Bounds from closed walks for the Hubbard model on the Bernal bilayer of honeycomb lattices at n = 1

Spin-½ electrons move on an infinite two-dimensional lattice with sites A, B, C and D in each cell. Each cell's bonds, with the far end's cell offset in brackets, are of two types:
  α (in the layers): A–B, C–D, B–A(1,0), D–C(1,0), B–A(0,1), D–C(0,1)
  β (between the layers): B–C
Coordination numbers are 3 for A and D, and 4 for B and C.

  H = −Σ_bonds t T_ij + Σ_sites U d_i,

with T_ij = Σ_σ (c†_iσ c_jσ + h.c.), n_i = n_i↑ + n_i↓ and d_i = n_i↑ n_i↓. Here t = 1 and U = 4. There is n = 1 electron per site, and e is the ground-state energy per site. What do closed walks prove about e and ⟨d⟩?

Bounds are rounded outwards (lower ones down, upper ones up). Gaps come from the printed bounds, as does the percentage after “at least”, which is rounded down.

The Langer–Mattis bound. The lattice is bipartite, with A and C on one side and B and D on the other, so averaging over particle–hole conjugation makes every ⟨n_iσ⟩ = ½. Then b_iσ = (2n_i,−σ − 1)c_iσ has {b, b†} = 1 and ⟨{c, b†}⟩ = 0, so c and b obey Pauli's principle as two orbitals would. Since d = (c†b + b†c)/4 + n_σ/2, H is quadratic in them apart from U/4 per site, and a level ε of the hopping matrix gives the block [[ε, 0.5], [0.5, 0]] for each spin. Filling the negative levels gives
  e ≥ 1 − avg √(ε² + 1),
where avg is the mean over that matrix's spectrum. The Fermi sea in a staggered magnetic field ±Δ has ⟨d_i⟩ = ¼ − m_i², m_i being its staggered shift of ⟨n_i↑⟩. With |U|m² ≥ 2Δm − Δ²/|U|,
  e ≤ 1 + Δ²/4 − avg √(ε² + Δ²).

At wave vector k the levels solve ε⁴ − (7 + 4 cos k₁ + 4 cos k₂ + 4 cos(k₁ − k₂))ε² + 15 + 16 cos k₁ + 16 cos k₂ + 2 cos 2k₁ + 4 cos(k₁ + k₂) + 16 cos(k₁ − k₂) + 2 cos 2k₂ + 4 cos(2k₁ − k₂) + 4 cos(k₁ − 2k₂) + 2 cos(2k₁ − 2k₂) = 0. Let w count the walks of j steps to each site. Then Σw², averaged over the start, is M_2j = avg ε^2j.
  From A (and likewise D), by j:
    1: 1 on B(−1,0), B(0,−1), B. Σw² = 3.
    2: 3 on A; 1 on A(−1,0), C(−1,0), A(−1,1), A(0,−1), C(0,−1), C, A(0,1), A(1,−1), A(1,0). Σw² = 18.
    3: 6 on B(−1,0), B(0,−1), B; 2 on B(−1,−1), D(−1,−1), D(−1,0), B(−1,1), D(0,−1), B(1,−1); 1 on B(−2,0), D(−2,0), B(−2,1), B(0,−2), D(0,−2), D, B(0,1), B(1,−2), B(1,0). Σw² = 141.
    4: 18 on A; 11 on 3 sites; 9 on 6 sites; 4 on 3 sites; 2 on 12 sites; 1 on 6 sites. Σw² = 1275.
    5: 47 on 3 sites; 26 on 3 sites; 24 on 3 sites; 15 on 3 sites; 14 on 6 sites; 6 on 6 sites; 3 on 6 sites; 2 on 9 sites; 1 on 6 sites. Σw² = 12546.
    6: 141 on A; 114 on 3 sites; 85 on 6 sites; 62 on 3 sites; 37 on 6 sites; 30 on 6 sites; 18 on 6 sites; 9 on 6 sites; 6 on 3 sites; 3 on 18 sites; 1 on 6 sites. Σw² = 130071.
  From B (and likewise C), by j:
    1: 1 on A, C, A(0,1), A(1,0). Σw² = 4.
    2: 4 on B; 1 on B(−1,0), D(−1,0), B(−1,1), B(0,−1), D(0,−1), D, B(0,1), B(1,−1), B(1,0). Σw² = 25.
    3: 7 on C; 6 on A, A(0,1), A(1,0); 2 on C(−1,0), A(−1,1), C(−1,1), C(0,−1), C(0,1), A(1,−1), C(1,−1), C(1,0), A(1,1); 1 on A(−1,0), A(−1,2), A(0,−1), A(0,2), A(2,−1), A(2,0). Σw² = 199.
    4: 25 on B; 11 on 9 sites; 4 on 3 sites; 2 on 12 sites; 1 on 6 sites. Σw² = 1816.
    5: 58 on C; 47 on 3 sites; 28 on 6 sites; 24 on 3 sites; 14 on 6 sites; 6 on 6 sites; 3 on 12 sites; 2 on 3 sites; 1 on 6 sites. Σw² = 17941.
    6: 199 on B; 114 on 3 sites; 113 on 6 sites; 62 on 3 sites; 37 on 6 sites; 36 on 6 sites; 21 on 6 sites; 9 on 6 sites; 6 on 3 sites; 3 on 18 sites; 1 on 6 sites. Σw² = 186133.
So M_2 = (2 × 3 + 2 × 4)/4 = 3.5, M_4 = (2 × 18 + 2 × 25)/4 = 21.5, M_6 = (2 × 141 + 2 × 199)/4 = 170, M_8 = (2 × 1275 + 2 × 1816)/4 = 1545.5, M_10 = 15243.5 and M_12 = 158102.

In x = ε², the square root has negative even derivatives and positive odd ones. So Gauss's quadrature overestimates its mean, and Radau's, with an extra node at x = 0, underestimates it.
  One Gauss node, at M_2: e ≥ 1 − √(3.5 + 1) ≥ −1.1214.
  One Radau node, at M_4/M_2 = 43/7 with weight M_2²/M_4 = 49/86, and Δ = 1.4: 1 + 0.49 − (37/86) × 1.4 − (49/86)√(43/7 + 1.96) gives e ≤ −0.7341.
More nodes are zeros of the orthogonal polynomials P_(j+1) = εP_j − a_j P_(j−1), with a_j = 3.5, 37/14, 1062/259, 19460/6549, 158471/49206, ≈2.9995. Numbers marked ≈ are rounded from exact fractions, which the later steps use. An equation with ≈ has rounded coefficients, and the nodes solve the exact one. Each sum is of weight × square root, and its bound is certified from unrounded values.
  Gauss, to M_6: 37x² − 379x + 531 = 0 at 1.67493 and 8.56831; 0.73524 × 1.63552 + 0.26476 × 3.09327 ≈ 2.02147, so e ≥ −1.0215.
  Radau, to M_8, Δ = 1.31: 177x² − 2339x + 5771 = 0 at 3.28282 and 9.93187; 0.24086 × 1.31000 + 0.60756 × 2.23583 + 0.15158 × 3.41291 ≈ 2.19126, so e ≤ −0.7622.
  Gauss, to M_10: 278x³ − 4569x² + 18235x − 12849 = 0 at 0.89400, 4.82394 and 10.71731; 0.48712 × 1.37623 + 0.41270 × 2.41328 + 0.10018 × 3.42306 ≈ 2.00927, so e ≥ −1.0093.
  Radau, to M_12, Δ = 1.29: x³ − 19.435x² + 105.23x − 144.02 ≈ 0 at 2.08591, 6.18394 and 11.16494; 0.16356 × 1.29000 + 0.49802 × 1.93649 + 0.26445 × 2.80144 + 0.07397 × 3.58176 ≈ 2.18119, so e ≤ −0.7651.
Walks of 16 steps give −1.0072 ≤ e ≤ −0.7655, and of 24 or 32 steps give −1.0067 ≤ e ≤ −0.7656, in <0.1 s. By Radau's rule the lower formula is at most −1.0066.

Anderson's bound instead spreads one cell of H − μN over equivalent terms of an operator h on the sites A00 B00 C00 A01 B01 A10, numbered from 1, and takes its lowest level over all particle numbers. Sites are named by position, so B10 is site B of cell (1,0). The best weights, at μ = 2, round to
  h = −3.37(T_12 + T_26)/2 − 2.25 T_24 − 0.38 T_45 − T_23 + 1.82(d_1 + d_6)/2 + 6.18 d_4 + 8.28 d_2 + 0.08 d_3 − 0.36 d_5 − 0.91(n_1 + n_6)/2 − 3.09 n_4 − 4.14 n_2 − 0.04 n_3 + 0.18 n_5.
With 0, 1, 2, … electrons the lowest levels are about 0.00, −6.64, −11.01, −12.08, −12.41, −12.485, −12.481, −12.485, −12.41, −12.08, −11.01, −6.64, 0.00. The proved minimum gives e ≥ [−12.4852 + 2 × 4]/4 = −1.1213. A separate certificate, not shown, has less rounded coefficients, and its own minimum over all particle numbers gives −1.1202.
Below, U varies, and the best bounds' gap is relative to |upper bound|.
U | Langer–Mattis | cluster | upper bound | gap
1 | −1.4510 | −1.6013 | −1.4165 | 2.4%
2 | −1.2723 | −1.4224 | −1.1694 | 8.8%
4 | −1.0067 | −1.1202 | −0.7656 | 31%
8 | −0.6878 | −0.7085 | −0.4209 | 63%
16 | −0.4033 | −0.3605 | −0.2165 | 67%
The cluster is better at U = 16. At large U the two formulas tend to −7/|U| and −3.5/|U|.

At U = 4, a Hartree–Fock state (local spins up to 0.34, hardly any net spin) improves the upper bound to −0.7676, so at least 0.8% of the gap between the two 32-step bounds lies on the upper side. Thus −1.0067 ≤ e ≤ −0.7676. The lower bound comes from walks of 32 steps, by a separate certificate that is not shown. Since e is concave in U with slope ⟨d⟩, the chord to U = 16 gives ⟨d⟩ ≥ (−0.3605 + 0.7676)/12 ≥ 0.033, and that to U = 0 gives ⟨d⟩ ≤ (−0.7676 + 1.6745)/4 ≤ 0.227. The bound −1.6745 at U = 0 is from the same Gauss rule. Uncertified, the lower formula's slope is 0.110, and the best trial state has 0.149.